Two-sided bounds on the ionization energies of Cl₂BH

Cl₂BH is planar (yz), with B–H in that order along the twofold axis z. It has B–Cl = 1.75 Å, B–H = 1.20 Å and ∠ClBH = 120°. Ĥ is the Coulomb Hamiltonian of 10 electrons (30 more are frozen) in 7 orbitals: 6b₂² 2b₁² 2a₂² 9a₁² 7b₂² of Hartree–Fock (RHF) in cc-pVDZ, and the span of their 2 most occupied MP2 natural virtuals. Its rounded integrals define a finite-basis problem, not the continuum one. Energies are in eV, with totals counted from E(RHF) = −944.354 Eh. The Fock levels are 6b₂ −15.71 (78% on Cl), 2b₁ −14.19 (86% on Cl), 2a₂ −12.86 (100% on Cl), 9a₁ −12.62 (79% on Cl), 7b₂ −12.58 (100% on Cl), 3b₁ 7.85 and 8b₂ 12.78. Percentages are uncertified weights of orbitals on sets of like atoms and, below, of vectors in excitations i → a of the RHF determinant (only the largest are listed).

ψ is the lowest of 59 ¹A₁ states (in C₂v). Bound the vertical ionization energies I₁ ≤ I₂ ≤ …, counted within each symmetry, to ²B₂, ²A₁ and ²A₂ states of Cl₂BH⁺ in the same orbitals, with trial spaces of up to n + 1 holes and n particles (1h, 2h1p, …) and sharp floors under higher levels. Bounds are rounded outwards. Widths are taken from the printed bounds; other table entries, intermediate steps and diagnostics use unrounded values.

As exceptions, the intervals for I + ε and comparisons between bounds come from the printed numbers. In the tables, the Ritz value θ₁ is an upper bound, and so is rounded up.

A converged Temple bound fixes ψ's energy at −0.3923. Counted from there, Ritz values θ_j are upper bounds on I_j. Let W be the Gram matrix of their residuals, with W₁₁ = σ₁². Let β_m be level m + 1, rounded down after an untimed diagonalization and proved by a Cholesky factorization, so that I_(m+1) ≥ β_m. If θ_m < β_m, the eigenvalues of the m×m matrix θ_j δ_jk − W_jk/√((β_m − θ_j)(β_m − θ_k)) are lower bounds on I₁ to I_m (Lehmann; Temple for m = 1).

²B₂ has 128 states, beginning with 98% 7b₂ hole, 98% 6b₂ hole, 63% 2a₂ 9a₁ → 3b₁ and 59% 2a₂ 9a₁ → 3b₁, and β₁ = 15.73, β₂ = 22.80 and β₃ = 24.91. The bare 7b₂ hole has θ = 12.579 + 0.392, and 22% of its variance is from 2h1p terms; its largest part is 28% 6b₂ 2b₁ 7b₂ → 3b₁ 8b₂. At 2h1p, θ₁ = 12.723, θ₂ = 15.979, W₁₁ = 14.26, W₂₂ = 8.791 and |W₁₂| = 0.2854. Temple gives I₁ ≥ 12.723 − 14.26/(15.73 − 12.723) ≈ 7.98. For m = 2 the diagonal is 12.723 − 14.26/10.077 = 11.31 and 15.979 − 8.791/6.821 = 14.69, and the coupling 0.2854/√(10.077×6.821) = 0.0344, so I₁ ≥ 11.30 and I₂ ≥ 14.69.
space | size | ms | θ₁ | σ₁ | I₁ ≥ (m = 1) | I₁ ≥ (m = 2) | I₁ ≥ (m = 3) | I₂ without β₁
1h | 2 | 0.6 | 12.98 | 4.50 | 5.62 | 10.88 | – | [14.50, 16.11]
2h1p | 15 | 0.7 | 12.73 | 3.78 | 7.98 | 11.30 | 11.55 | [14.99, 15.98]
3h2p | 58 | 1 | 12.377 | 0.733 | 12.216 | 12.325 | 12.333 | [15.723, 15.741]
4h3p | 107 | 2 | 12.3701 | 0.299 | 12.3434 | 12.3614 | 12.3629 | [15.7359, 15.7384]
At 2h1p, m = 3 is 4.0 times as tight as Temple.

²A₁ has 120 states, beginning with 97% 9a₁ hole, 48% 2b₁ 9a₁ → 3b₁, 44% 2a₂ 7b₂ → 3b₁ and 41% 2a₂ 7b₂ → 3b₁, and β₁ = 22.96, β₂ = 24.91 and β₃ = 27.48. The bare 9a₁ hole has θ = 12.620 + 0.392, and 29% of its variance is from 2h1p terms; its largest part is 27% 6b₂ 2b₁ 9a₁ → 3b₁ 8b₂. At 2h1p, Temple gives I₁ ≥ 12.678 − 3.826²/(22.96 − 12.678) ≈ 11.25.
space | size | ms | θ₁ | σ₁ | I₁ ≥ (m = 1) | I₁ ≥ (m = 2) | I₁ ≥ (m = 3)
1h | 1 | 0.5 | 13.02 | 4.58 | 10.90 | – | –
2h1p | 13 | 0.7 | 12.68 | 3.83 | 11.25 | 11.48 | 11.67
3h2p | 56 | 1 | 12.315 | 0.583 | 12.282 | 12.287 | 12.291
4h3p | 102 | 2 | 12.3110 | 0.344 | 12.2998 | 12.3015 | 12.3031
At 4h3p, m = 3 is 1.4 times as tight as Temple.

²A₂ has 120 states, beginning with 97% 2a₂ hole, 92% 9a₁ 7b₂ → 3b₁, 81% 2b₁ 2a₂ → 3b₁ and 67% 9a₁ 7b₂ → 3b₁, and β₁ = 23.05, β₂ = 25.89 and β₃ = 26.52. The bare 2a₂ hole has θ = 12.858 + 0.392, and 33% of its variance is from 2h1p terms; its largest part is 28% 6b₂ 2b₁ 2a₂ → 3b₁ 8b₂. At 2h1p, Temple gives I₁ ≥ 12.906 − 3.738²/(23.05 − 12.906) ≈ 11.52.
space | size | ms | θ₁ | σ₁ | I₁ ≥ (m = 1) | I₁ ≥ (m = 2) | I₁ ≥ (m = 3)
1h | 1 | 0.5 | 13.25 | 4.47 | 11.21 | – | –
2h1p | 13 | 0.7 | 12.91 | 3.74 | 11.52 | 11.82 | −0.55
3h2p | 56 | 1 | 12.558 | 0.543 | 12.529 | 12.535 | 12.536
4h3p | 102 | 2 | 12.5546 | 0.335 | 12.5438 | 12.5461 | 12.5463
At 3h2p, m = 3 is 1.3 times as tight as Temple. At 2h1p, m = 3 is 9.7 times looser than Temple.

The best bounds, including those from β, compare with Koopmans' theorem (ε is the Fock level, as rounded) as follows, for the distinct tabulated levels enclosed to within 2 eV:
state | largest part | I | width/I | Koopmans' −ε | I + ε
1 ²A₁ | 97% 9a₁ hole | [12.3031, 12.3110] | 0.064% | 12.62 | [−0.3169, −0.3090]
1 ²B₂ | 98% 7b₂ hole | [12.3629, 12.3701] | 0.058% | 12.58 | [−0.2171, −0.2099]
1 ²A₂ | 97% 2a₂ hole | [12.5463, 12.5546] | 0.066% | 12.86 | [−0.3137, −0.3054]
2 ²B₂ | 98% 6b₂ hole | [15.7359, 15.7384] | 0.016% | 15.71 | [0.0259, 0.0284]

So 1 ²A₁ lies at least 0.0519 eV below 1 ²B₂, against Koopmans' order.